Borromean windows of AABB and its parts, in Yukawa wells

Particles move in the three-dimensional continuum at zero total momentum, with H = Σkᵢpᵢ² + gΣxᵢⱼ v(rᵢⱼ), p = −i∇ and v(r) = −exp(−r)/r. Here k = ħ²/2m is 1 for A and 1 for B, and x is 0 for AA, 1 for AB and 1 for BB. Like particles are bosons. For AAB, ABB and AABB, numbered as written, bound the critical g above which H has negative spectrum. Which can be bound while none of their parts is?

Bounds are rounded outwards (lower ones down, upper ones up), which can only narrow a proved window. The table's ratios come from the printed bounds, and are also rounded outwards.

Counting nodes at zero energy shows that p² + gv first binds at g₀ ∈ [1.6798, 1.6799]. So a pair binds at g₀(kᵢ + kⱼ)/x, which is in [3.359, 3.360] for AB and [3.359, 3.360] for BB.
If the kinetic energy T is at least Σaᵢⱼpᵢⱼ², with each pᵢⱼ conjugate to rᵢⱼ, then H ≥ 0 for g ≤ g₀ min(a/x). The naive shares (kᵢ + kⱼ)/(number of bodies − 1) drop each pair's overall motion, and Hall and Post's (kᵢ + kⱼ)(mᵢ + mⱼ)/Σm do not. Better still, take a simplex with squared edges Dᵢⱼ, put (Dⱼₗ − Dᵢₗ)/2Dᵢⱼ of each spectator's pₗ into pᵢⱼ, match T whenever pᵢ = −pⱼ and the rest vanish, and tune D until a is nearly proportional to x. Shares and their equations are exact rationals, used unrounded, and decimals of a/x are rounded down. In the other direction, a trial state has negative energy above g = ⟨T⟩/⟨−Σxv⟩.

AAB. For AB, the naive a/x = 1 gives 1.679, and Hall and Post's 4/3 gives 2.239. Edges D₁₂ = 38 and D₁₃ = 26 give p₁₂ = (p₁ − p₂)/2 and p₁₃ = (p₁ − p₃)/2 − (3/13)p₂. Matching needs
a₁₂ + (361/338) a₁₃ = 2
(1/4) a₁₂ + (725/676) a₁₃ = 2
so T = (4/363) p₁₂² + (676/363) (p₁₃² + p₂₃²). Now a/x ≥ 1.862, and nothing binds up to 3.127. A Gaussian with ⟨r²⟩ ≈ (5.93, 4.05) has ⟨T⟩ ≤ 2.075 and ⟨Σxv⟩ ≤ −0.4102, so its energy is negative from g = 5.059.

ABB. For AB and BB, the naive a/x = (1, 1) gives 1.679, and Hall and Post's (4/3, 4/3) gives 2.239. Edges D₁₂ = 1 and D₂₃ = 1 give p₁₂ = (p₁ − p₂)/2 and p₂₃ = (p₂ − p₃)/2. Matching needs
(5/4) a₁₂ + (1/4) a₂₃ = 2
(1/2) a₁₂ + a₂₃ = 2
so T = (4/3) (p₁₂² + p₁₃²) + (4/3) p₂₃². Now a/x ≥ (4/3, 4/3), and nothing binds up to 2.239. A Gaussian with ⟨r²⟩ ≈ (4.05, 4.05) has ⟨T⟩ ≤ 2.224 and ⟨Σxv⟩ ≤ −0.6153, so its energy is negative from g = 3.615.

AABB. For AB and BB, the naive a/x = (2/3, 2/3) gives 1.119, and Hall and Post's (1, 1) gives 1.679. Edges D₁₂ = 98, D₁₃ = 75 and D₃₄ = 63 give p₁₂ = (p₁ − p₂)/2, p₁₃ = (p₁ − p₃)/2 − (23/150)p₂ − (2/25)p₄ and p₃₄ = (p₃ − p₄)/2. Matching needs
a₁₂ + 1.7074 a₁₃ ≈ 2
(1/4) a₁₂ + 1.4620 a₁₃ + (1/4) a₃₄ ≈ 2
0.7056 a₁₃ + a₃₄ = 2
so T ≈ 0.01170 p₁₂² + 1.165 (p₁₃² + p₁₄² + p₂₃² + p₂₄²) + 1.178 p₃₄². Now a/x ≥ (1.164, 1.178), and nothing binds up to 1.955. A Gaussian with ⟨r²⟩ ≈ (5.47, 4.20, 3.58) has ⟨T⟩ ≤ 3.245 and ⟨Σxv⟩ ≤ −1.023, so its energy is negative from g = 3.173.

Sums of correlated Gaussians (their number and time in brackets) give upper bounds. The last column is the critical g relative to the g at which one of the cluster's pairs first binds, so it is at most 1.
cluster | critical g ≥ | ≤, small basis | ≤, large basis | ratio
AAB | 3.127 | 3.401 (8, 0.2 s) | 3.341 (32, 1.3 s) | [0.930, 0.995]
ABB | 2.239 | 2.766 (8, 0.2 s) | 2.721 (32, 1.5 s) | [0.666, 0.811]
AABB | 1.955 | 2.518 (10, 0.6 s) | 2.494 (48, 13 s) | [0.581, 0.743]
AAB is bound with no bound part for 3.341 < g ≤ 3.359. ABB is bound with no bound part for 2.721 < g ≤ 3.359. AABB has negative spectrum before any pair does, but ABB is only excluded up to 2.239, so which of them binds first is undecided.